Density-matrix bounds for H₂CCHBHNH₂ as the C1–C2 bond stretches, (8e, 8o)

The model geometry is planar Cs, with these bond lengths in Å: C1–C2 1.33; B–C2 1.56; B–N 1.38; C1–H1 1.08; C1–H2 1.08; C2–H3 1.09; B–H4 1.17; N–H5 1.01; N–H6 1.01. Angles: B–C2–C1 125°, N–B–C2 119°, H3–C2–C1 117°, H1–C1–C2 123°, H2–C1–C2 121°, H4–B–C2 122°, H5–N–B 123°, H6–N–B 124°. Dihedrals: N–B–C2–C1 180°, B–C2–C1–H1 180°, H5–N–B–C2 0°. From there C1–C2 is set to r = 1.1, 1.33, 1.6, 1.9, 2.3, 2.7 and 3.3 Å, the pieces moving rigidly. At each point H is the Coulomb Hamiltonian of 8 electrons in the 8 natural orbitals of a ¹A′ CASSCF/6-31G solution, with 11 inner orbitals (11 a′) kept full. This finite model is defined by its integrals in double precision, and its lower bounds say nothing about the continuum.

Orbitals at 1.33 Å (Cs labels; main atomic weights; outer means beyond the valence shells):
1 (a′): σ(C1–C2); C2 2p 39%, C1 2p 37%
2 (a′): σ(N–H5); N 2p 50%, H5 1s 37%
3 (a″): π(B–N); N 2p 80%, B 2p 18%
4 (a″): π(C1–C2); C1 2p 49%, C2 2p 48%
5 (a″): π*(C1–C2); C1 2p 51%, C2 2p 44%
6 (a″): partly outer N p
7 (a′): σ*(N–H5); H5 1s 58%, N 2p 26%
8 (a′): σ*(C1–C2); C2 2p 28%, C1 2p 26%, C1 2s 23%

E(r) is H's lowest singlet eigenvalue, in millihartree (mEh) from −158.330 hartree. The correlation energy will mean its depth below the restricted Hartree–Fock solution of H that is reached from Φ, the closed-shell determinant of these orbitals with most weight in that state. How do the lower bounds hold up along this path, and do MP2 or coupled cluster fall below them?

Energy bounds are rounded outwards (lower ones down, upper ones up), and MP2, CCSD and CCSD(T) energies towards E. The bounds' gaps, and the percentages that follow, come from the printed numbers.

⟨H⟩ is linear in the one- and two-electron density matrices (the moments), so its minimum under conditions that every state obeys is a lower bound, here certified in interval arithmetic. The minimizing moments are called the optimum. With annihilators a, occupations n = a†a and their total N, ⟨B†B⟩ ≥ 0 for any linear combination B of monomials aa (D), a†a† (Q) or a†a (G). For aaa (T1) or a†aa (T2), the three-electron terms cancel in ⟨B†B + BB†⟩ ≥ 0. The moments are spin-invariant, and obey the sum rules ⟨X(N − 8)⟩ = ⟨XS_z⟩ = 0 for X = 1 or a†a.

Full CI gives the trial state Ψ (¹A′), which is numerically exact, so the gaps below are the lower bounds' own slack.
r | natural occupations | weight of Φ | correlation energy | E ≤
1.1 Å | 1.99 1.98 1.98 1.96 0.04 0.02 0.02 0.01 | 0.96 | 80.0 | 25.102
1.33 Å | 1.98 1.98 1.98 1.92 0.08 0.02 0.02 0.02 | 0.93 | 97.1 | −97.152
1.6 Å | 1.98 1.98 1.96 1.84 0.16 0.04 0.02 0.02 | 0.89 | 123 | −63.226
1.9 Å | 1.98 1.98 1.92 1.69 0.31 0.08 0.02 0.02 | 0.80 | 161 | 14.628
2.3 Å | 1.98 1.98 1.78 1.40 0.60 0.22 0.02 0.02 | 0.61 | 212 | 93.170
2.7 Å | 1.98 1.98 1.52 1.17 0.83 0.48 0.02 0.02 | 0.41 | 225 | 129.883
3.3 Å | 1.98 1.98 1.22 1.04 0.96 0.78 0.02 0.02 | 0.26 | 233 | 144.475

Lower bounds, with each gap as a share of the correlation energy:
r | DQ | DQG | DQG+T1 | DQG+T1+T2
1.1 Å | −500 (656%) | 22.70 (3.0%) | 24.525 (0.72%) | 25.024 (0.098%)
1.33 Å | −1119 (1052%) | −100.56 (3.5%) | −98.059 (0.93%) | −97.252 (0.10%)
1.6 Å | −1370 (1062%) | −68.63 (4.4%) | −64.804 (1.3%) | −63.492 (0.22%)
1.9 Å | −1421 (892%) | 6.53 (5.0%) | 12.31 (1.4%) | 14.016 (0.38%)
2.3 Å | −1378 (694%) | 85.53 (3.6%) | 90.92 (1.1%) | 92.501 (0.32%)
2.7 Å | −1312 (641%) | 123.16 (3.0%) | 128.602 (0.57%) | 129.576 (0.14%)
3.3 Å | −1231 (590%) | 141.11 (1.4%) | 143.829 (0.28%) | 144.348 (0.055%)
mean seconds | 0.1 | 0.2 | 0.5 | 4.0

Next is the DQG optimum, uncertified. An eigenvalue is the least value of a condition's mean square over B with coefficients of norm 1 (– if above −10⁻⁵).
r | DQG gap | largest difference from Ψ's occupations | T1 eigenvalue | T2 eigenvalue | gap closed by T1
1.1 Å | 2.402 | 0.0031 | −0.0026 | −0.0052 | 76%
1.33 Å | 3.408 | 0.0071 | −0.0038 | −0.0054 | 73%
1.6 Å | 5.404 | 0.015 | −0.0070 | −0.010 | 71%
1.9 Å | 8.098 | 0.0079 | −0.012 | −0.020 | 71%
2.3 Å | 7.64 | 0.0055 | −0.020 | −0.032 | 71%
2.7 Å | 6.723 | 0.037 | −0.042 | −0.069 | 81%
3.3 Å | 3.365 | 0.041 | −0.050 | −0.083 | 81%

At 1.33 Å, Ψ has the leading weights |22220000⟩ 0.933, |22202000⟩ 0.032, |12211001⟩ 0.0088 (digits are occupations of that point's natural orbitals, in order). The DQG optimum violates T1, for example on orbitals 2 [σ(N–H5)], 3 [π(B–N)], 6 [partly outer N p] and 7 [σ*(N–H5)]. Take B₁ = a₆↓a₃↑a₂↑ and B₂ = a₇↑a₂↓a₂↑ (braces are anticommutators).
rounded mean of | Ψ | DQG
{B₁†, B₁} = n₂↑n₃↑n₆↓ + (1−n₂↑)(1−n₃↑)(1−n₆↓) = 1 − n₂↑ − n₃↑ − n₆↓ + n₂↑n₃↑ + n₂↑n₆↓ + n₃↑n₆↓ | 0.0018 | 0.0015
{B₂†, B₂} = n₂↑n₂↓n₇↑ + (1−n₂↑)(1−n₂↓)(1−n₇↑) | 0.0002 | −0.0001
{B₁†, B₂} = [n₂↑ + (1−n₂↑)]a†₃↑a†₆↓a₇↑a₂↓ = a†₃↑a†₆↓a₇↑a₂↓ | −0.0004 | −0.0015
The last column's −0.0001 for B₂ is already impossible, and the cross term makes it worse. For B = B₁ + B₂, ⟨B†B + BB†⟩ = 0.0015 − 0.0001 − 2×0.0015 = −0.0016, against 0.0012 in Ψ. Alone, this 2×2 block gives E ≥ −100.50, closing 1.8% of the gap.

That optimum also violates T2, for example on orbitals 3 [π(B–N)], 6 [partly outer N p] and 8 [σ*(C1–C2)]. Take B₁ = a†₈↓a₆↑a₃↓ and B₂ = a†₈↑a₆↑a₃↑.
rounded mean of | Ψ | DQG
{B₁†, B₁} = n₃↓n₆↑(1−n₈↓) + (1−n₃↓)(1−n₆↑)n₈↓ = n₈↓ + n₃↓n₆↑ − n₃↓n₈↓ − n₆↑n₈↓ | 0.0027 | 0.0007
{B₂†, B₂} = n₃↑n₆↑(1−n₈↑) + (1−n₃↑)(1−n₆↑)n₈↑ | 0.0008 | −0.0004
{B₁†, B₂} = −[n₆↑ + (1−n₆↑)]a†₃↓a†₈↑a₈↓a₃↑ = −a†₃↓a†₈↑a₈↓a₃↑ | 0.0000 | −0.0013
The last column's −0.0004 for B₂ is already impossible, and the cross term makes it worse. For B = B₁ + B₂, ⟨B†B + BB†⟩ = 0.0007 − 0.0004 − 2×0.0013 = −0.0023, against 0.0035 in Ψ. Alone, this 2×2 block gains next to nothing.

At 1.9 Å, where the DQG gap is largest in mEh, Ψ has the leading weights |22220000⟩ 0.797, |22202000⟩ 0.129, |22111100⟩ 0.028. The DQG optimum violates T2, for example on orbitals 3 [σ(C1–C2)], 4 [π(C1–C2)], 5 [π*(C1–C2)] and 6 [σ*(C1–C2)]. Take B₁ = a†₄↓a₆↑a₃↑ and B₂ = a†₆↓a₆↑a₅↑.
rounded mean of | Ψ | DQG
{B₁†, B₁} = n₃↑(1−n₄↓)n₆↑ + (1−n₃↑)n₄↓(1−n₆↑) = n₄↓ − n₃↑n₄↓ + n₃↑n₆↑ − n₄↓n₆↑ | 0.001 | 0.000
{B₂†, B₂} = n₅↑n₆↑(1−n₆↓) + (1−n₅↑)(1−n₆↑)n₆↓ | 0.001 | 0.000
{B₁†, B₂} = [n₆↑ + (1−n₆↑)]a†₃↑a†₆↓a₅↑a₄↓ = a†₃↑a†₆↓a₅↑a₄↓ | 0.001 | 0.005
In the last column B₁ has a mean square of about zero, which by Cauchy–Schwarz leaves no room for such a cross term. For B = B₁ − B₂, ⟨B†B + BB†⟩ = 0.000 + 0.000 − 2×0.005 = −0.010, against 0.000 in Ψ. Alone, this 2×2 block gives E ≥ 7.17, closing 7.9% of the gap.

That optimum also violates T1, for example on orbitals 3 [σ(C1–C2)], 4 [π(C1–C2)], 5 [π*(C1–C2)] and 6 [σ*(C1–C2)]. Take B₁ = a₆↑a₅↑a₃↓ and B₂ = a₅↓a₅↑a₄↑.
rounded mean of | Ψ | DQG
{B₁†, B₁} = n₃↓n₅↑n₆↑ + (1−n₃↓)(1−n₅↑)(1−n₆↑) = 1 − n₃↓ − n₅↑ − n₆↑ + n₃↓n₅↑ + n₃↓n₆↑ + n₅↑n₆↑ | 0.001 | 0.002
{B₂†, B₂} = n₄↑n₅↑n₅↓ + (1−n₄↑)(1−n₅↑)(1−n₅↓) | 0.001 | −0.001
{B₁†, B₂} = [n₅↑ + (1−n₅↑)]a†₃↓a†₆↑a₅↓a₄↑ = a†₃↓a†₆↑a₅↓a₄↑ | 0.001 | 0.005
The last column's −0.001 for B₂ is already impossible, and the cross term makes it worse. For B = B₁ − B₂, ⟨B†B + BB†⟩ = 0.002 − 0.001 − 2×0.005 = −0.009, against 0.000 in Ψ. Alone, this 2×2 block gives E ≥ 7.08, closing 6.8% of the gap.

At 3.3 Å, Ψ has the leading weights |22220000⟩ 0.259, |22202000⟩ 0.228, |22111100⟩ 0.223. The DQG optimum violates T2, for example on orbitals 3 [σ(C1–C2)], 4 [π(C1–C2)], 5 [π*(C1–C2)] and 6 [σ*(C1–C2)]. Take B₁ = a†₅↓a₆↑a₄↑ and B₂ = a†₆↓a₆↑a₃↑.
rounded mean of | Ψ | DQG
{B₁†, B₁} = n₄↑(1−n₅↓)n₆↑ + (1−n₄↑)n₅↓(1−n₆↑) = n₅↓ − n₄↑n₅↓ + n₄↑n₆↑ − n₅↓n₆↑ | 0.376 | 0.460
{B₂†, B₂} = n₃↑n₆↑(1−n₆↓) + (1−n₃↑)(1−n₆↑)n₆↓ | 0.152 | 0.033
{B₁†, B₂} = −[n₆↑ + (1−n₆↑)]a†₄↑a†₆↓a₅↓a₃↑ = −a†₄↑a†₆↓a₅↓a₃↑ | −0.237 | −0.177
In the last column the cross term's size exceeds the Cauchy–Schwarz limit √(0.460×0.033) = 0.123. For B = B₁ + 2B₂, ⟨B†B + BB†⟩ = 0.460 + 4×0.033 − 4×0.177 = −0.116, against 0.036 in Ψ. Alone, this 2×2 block, the better of two tried, gives E ≥ 141.35, closing 7.1% of the gap.

MP2, CCSD (iterated from the CISD amplitudes) and CCSD(T) are floating-point values for the same H, on the restricted Hartree–Fock solution that Φ relaxes to. A value below a lower bound is marked with the first rung that shows it. A – means that the method was not run, the reference being too poor, or did not converge. Unmarked values lie above E.
r | HOMO–LUMO gap (hartree) | MP2 | CCSD | CCSD(T)
1.1 Å | 0.79 | 43.7 | 25.243 | 25.203
1.33 Å | 0.61 | −74.0 | −96.84 | −96.92
1.6 Å | 0.46 | −33.6 | −62.27 | −62.49
1.9 Å | 0.36 | 52.9 | 17.2 | 16.27
2.3 Å | 0.29 | 217.6 | 106.5 | 43.4 < DQG
2.7 Å | 0.31 | 315.0 | – | –
3.3 Å | 0.35 | 341.5 | – | –
CCSD(T) is below this H's exact energy at 2.3 Å, by at least 92.501 − 43.4 = 49.101 mEh (23% of the correlation energy).

One point's lower bound and another's upper bound enclose E(3.3 Å) − E(1.33 Å), which the trial energies put at 241.627.
conditions | at least | at most | width over that
DQG | 141.11 − (−97.152) = 238.262 | 144.475 − (−100.56) = 245.035 | 2.8%
DQG+T1 | 143.829 − (−97.152) = 240.981 | 144.475 − (−98.059) = 242.534 | 0.64%
DQG+T1+T2 | 144.348 − (−97.152) = 241.5 | 144.475 − (−97.252) = 241.727 | 0.094%
DQG proves that 1.33 Å is the lowest of these points in this orbital space, whereas DQ cannot rule out 1.1 Å, 1.6 Å, 1.9 Å, 2.3 Å, 2.7 Å or 3.3 Å.